Three electrons on a ring with a lattice of two wells

Three electrons (ħ = m = 1) move in the continuum on a ring of circumference 4, with −2 ≤ x ≤ 2, in the potential v(x) = −0.2 cos(πx). They have the softened Coulomb repulsion w(r) = 2/√(r² + 1) along the chord r = (4/π)|sin(πΔx/4)|. E is the lowest doublet without flux. What does a flux Φ of half a quantum do?

Bounds, including those on w and one-electron levels, are rounded outwards (lower ones down, upper ones up). Gaps come from the printed numbers.

The lowest one-electron levels are:
Φ | orbital | free wavenumber | energy to first order in v | certified at least
0 | 1 | 0 | 0 + 0 | −0.005
0 | 2, 3 | ±(1/2)π | 1.234 + 0 ± 0.100 | 1.132, 1.332
0 | 4, 5 | ±π | 4.935 + 0 ± 0 | 4.934, 4.938
½ | 1, 2 | ±(1/4)π | 0.308 + 0 ± 0 | 0.303, 0.303
½ | 3, 4 | ±(3/4)π | 2.776 + 0 ± 0 | 2.779, 2.779
Dropping w gives E ≥ −2 × 0.005 + 1.132 = 1.122, and w ≥ w(4/π) ≥ 1.235 for each of three pairs raises that to 4.827.

A preliminary trial state gives E ≤ 5.57. Bazley's inequality w ≥ P[P(w + c)⁻¹P]⁻¹P − c holds for any projection P and shift c > 0. If P keeps the orbital products with energy under the cutoff 5.57 + 3c, all others stay at or above 5.57, and a finite matrix gives the bound. Projected singly, the pairs in the orbitals (1,1,2), even or odd under exchange, would trade means for harmonic means:
pair | number | ⟨w⟩ | 1/⟨1/(w + 0.5)⟩ − 0.5
(1,1) even | 1 | 1.549 | 1.516
(1,2) odd | 1.5 | 1.551 − 0.192 ≈ 1.359 | 1.348
(1,2) even | 0.5 | 1.551 + 0.192 ≈ 1.743 | 1.720
First order is about 1.122 + 1.549 + 1.5 × 1.359 + 0.5 × 1.743 ≈ 5.581. The cutoff 7.07 keeps 18 doublets and gives 5.561. The best trial state's main configurations in the first eight orbitals have these uncertified weights.
orbitals | energy | in that matrix's lowest state | in the best trial state
(1,1,2) | −2 × 0.005 + 1.132 = 1.122 | 0.9945 | 0.9944
(2,3,3) | 1.132 + 2 × 1.332 = 3.796 | 0.0037 | 0.0037
(1,2,5) | −0.005 + 1.132 + 4.938 = 6.065 | 0.0009 | 0.0010
(1,3,4) | −0.005 + 1.332 + 4.934 = 6.261 | 0.0009 | 0.0009
all others | – | under 0.0005 | under 0.0005

Rayleigh–Ritz gives upper bounds, and gaps are relative to w's effect, 4.44.
c | cutoff | states | lower | upper | gap | time
0.5 | 7.07 | 18 | 5.5612 | 5.5627 | 0.034% | 50 ms
3 | 14.57 | 56 | 5.56216 | 5.56243 | 0.0061% | 60 ms
7 | 26.57 | 144 | 5.5623433 | 5.5623490 | 0.00013% | 80 ms
At the fixed cutoff 14.57, c = 0.15 gives 5.56173, c = 1.5 gives 5.56203, c = 3 gives 5.56216 and c = 3.3 gives only the omitted states' 14.57 − 3 × 3.3 = 4.67. Altogether 5.5623433 ≤ E ≤ 5.5623490.

The same method encloses the other states.
state | bound without w | main orbitals and weight | lower | upper | minus E
lowest quartet at Φ = 0 | 2.459 | (1,2,3), over 99% | 6.7035751 | 6.7035845 | [1.1412261, 1.1412412]
lowest doublet at Φ = ½ | 0.909 | degenerate | 5.3488688 | 5.3488747 | [−0.2134802, −0.2134686]
lowest quartet at Φ = ½ | 3.385 | degenerate | 7.6274812 | 7.6274907 | [2.0651322, 2.0651474]
The flux lowers the ground state by between 0.2134686 and 0.2134802. The ground state is a doublet at both fluxes.

Other repulsions give:
w | ground state at Φ = 0 | at Φ = ½ | shift
0.2/√(r² + 1) | doublet [1.57026, 1.57027] | doublet [1.35515, 1.35516] | [−0.21512, −0.21510]
0.5/√(r² + 1) | doublet [2.23792, 2.23793] | doublet [2.02332, 2.02333] | [−0.21461, −0.21459]
1/√(r² + 1) | doublet [3.34855, 3.34856] | doublet [3.13457, 3.13459] | [−0.21399, −0.21396]
3/√(r² + 1) | doublet [7.76711, 7.76712] | doublet [7.55332, 7.55333] | [−0.21380, −0.21378]